Weighted Anderson clusters for a spin-½ Heisenberg strip with three sites, one triangle and three squares per cell

Each cell n ∈ ℤ has spins aₙ, bₙ and cₙ of length ½ (ħ = 1), and

H = Σₙ [aₙ·bₙ + aₙ·cₙ + aₙ·bₙ₊₁ + bₙ·cₙ + cₙ·aₙ₊₁ + cₙ·aₙ₊₂].

Bound the ground-state energy per cell, e, by sharing each coupling among its copies in a finite cluster, equally and then optimally.

Gaps come from the printed, rounded bounds.

If the translates of K add up to H, then e is at least K's lowest level. All bounds are verified and rounded outwards. On the consecutive sites c₁, a₂, b₂, c₂, a₃, b₃ (written c₁…b₃), equal shares give

K = (1/2) (a₂·b₂ + a₃·b₃ + c₁·a₂ + c₂·a₃) + a₂·c₂ + a₂·b₃ + b₂·c₂ + c₁·a₃.

The sectors of K begin at −2.4495 for total spin 0 (5 multiplets), −1.906 for 1 (9), −0.637 for 2 (5) and 1.5 for 3 (1). So e ≥ −2.450.

The lowest multiplet has ⟨a₂·b₂⟩ = 0.15 and ⟨a₃·b₃⟩ = −0.27; ⟨c₁·a₂⟩ = −0.26 and ⟨c₂·a₃⟩ = −0.15. To first order, moving part of a positive coupling to a copy with a higher mean raises the level. Optimizing and rounding gives

K = 1.25 a₂·b₂ − 0.25 a₃·b₃ + a₂·c₂ + a₂·b₃ + b₂·c₂ + 0.5 c₁·a₂ + 0.5 c₂·a₃ + c₁·a₃.

The sectors of K begin at −2.296 for total spin 0, −1.972 for 1, −0.914 for 2 and 1.5 for 3. So e ≥ −2.296. This cluster's −2.289 in the table below uses the shares before rounding.

Matrix-product states of bond dimension χ give e ≤ −1.280 (χ = 2), −1.424 (χ = 4), −1.526 (χ = 8), −1.588 (χ = 16), −1.60499 (χ = 32) and −1.608 (χ = 48). For 11 of the 23 clusters tried, picked by their results, the table has the lower bound with equal shares, that level's total spin, and the bound with optimized shares. A gap is the distance to −1.608 as a fraction of |e| ≈ 1.608.

cluster | spins | states | equal shares | total spin | gap | optimized | gap | time
c₁…b₃ | 6 | 64 | −2.450 | 0 | 52% | −2.289 | 42% | 0.03 s
c₁…c₃ | 7 | 128 | −2.083 | ½ | 30% | −1.976 | 23% | 0.05 s
c₁…a₄ | 8 | 256 | −2.047 | 0 | 27% | −1.969 | 22% | 0.09 s
c₁…b₄ | 9 | 512 | −1.889 | ½ | 17% | −1.772 | 10% | 0.2 s
a₁…a₄ | 10 | 1024 | −1.988 | 0 | 24% | −1.894 | 18% | 0.3 s
b₁…b₄ | 10 | 1024 | −1.987 | 0 | 24% | −1.769 | 10% | 0.3 s
c₁…c₄ | 10 | 1024 | −1.863 | 0 | 16% | −1.770 | 10% | 0.3 s
a₁…b₄ | 11 | 2048 | −1.854 | ½ | 15% | −1.724 | 7.2% | 0.4 s
c₁…b₅ | 12 | 4096 | −1.854 | 0 | 15% | −1.700 | 5.7% | 0.9 s
c₁…c₅ | 13 | 8192 | −1.763 | ½ | 9.6% | −1.689 | 5.0% | 1 s
a₁…b₅ | 14 | 16384 | −1.819 | 0 | 13% | −1.683 | 4.7% | 5 s

So −1.683 ≤ e ≤ −1.608. The lower bound comes from the row a₁…b₅, by a separate certificate that is not printed. Optimized, a₁…b₄ already beats the −1.763 of 13 spins with equal shares.

On a₁…b₅, the rounded shares below, listed from left to right, prove e ≥ −1.684. This cluster's −1.683 in the table above uses the shares before rounding. At the optimum, some state of the lowest level gives all copies of a term one mean. The means are uncertified.

term | copies' means at equal shares | new shares | common mean at the optimum | trial state
aₙ·bₙ | −0.24, −0.05, −0.30, 0.03, −0.38 | 0.04, 0.19, 0.45, 0.37, −0.05 | −0.179 | −0.199
aₙ·cₙ | −0.01, −0.26, −0.07, −0.14 | 0.08, 0.18, 0.36, 0.38 | −0.104 | −0.097
aₙ·bₙ₊₁ | −0.63, −0.47, −0.24, −0.49 | 0.08, 0.12, 0.46, 0.34 | −0.401 | −0.386
bₙ·cₙ | −0.39, −0.23, −0.15, −0.56 | 0.1, 0.31, 0.33, 0.26 | −0.319 | −0.283
cₙ·aₙ₊₁ | −0.36, −0.33, −0.34, −0.25 | 0.09, 0.51, 0.38, 0.02 | −0.309 | −0.327
cₙ·aₙ₊₂ | −0.40, −0.28, −0.52 | 0.42, 0.51, 0.07 | −0.370 | −0.316

Periodic rings have the uncertified energies per cell −1.4925 for 3 cells (above [−1.683, −1.608]), −1.5525 for 4 (above) and −1.5815 for 5 (above).

With coupling J on cₙ·aₙ₊₂, the cluster c₁…b₃ has these rounded best shares. The upper bounds use χ ≤ 16.

J | equal-share bound | shares of aₙ·bₙ | cₙ·aₙ₊₁ | e ≥ | e ≤
0.25 | −1.996 | 1.25, −0.25 | 0.75, 0.25 | −1.749 | −1.452
0.5 | −2.136 | 1.25, −0.25 | 0.75, 0.25 | −1.928 | −1.481
1.5 | −2.789 | 1.25, −0.25 | 0.5, 0.5 | −2.664 | −1.768
2 | −3.140 | 1.25, −0.25 | 0.5, 0.5 | −3.034 | −2.019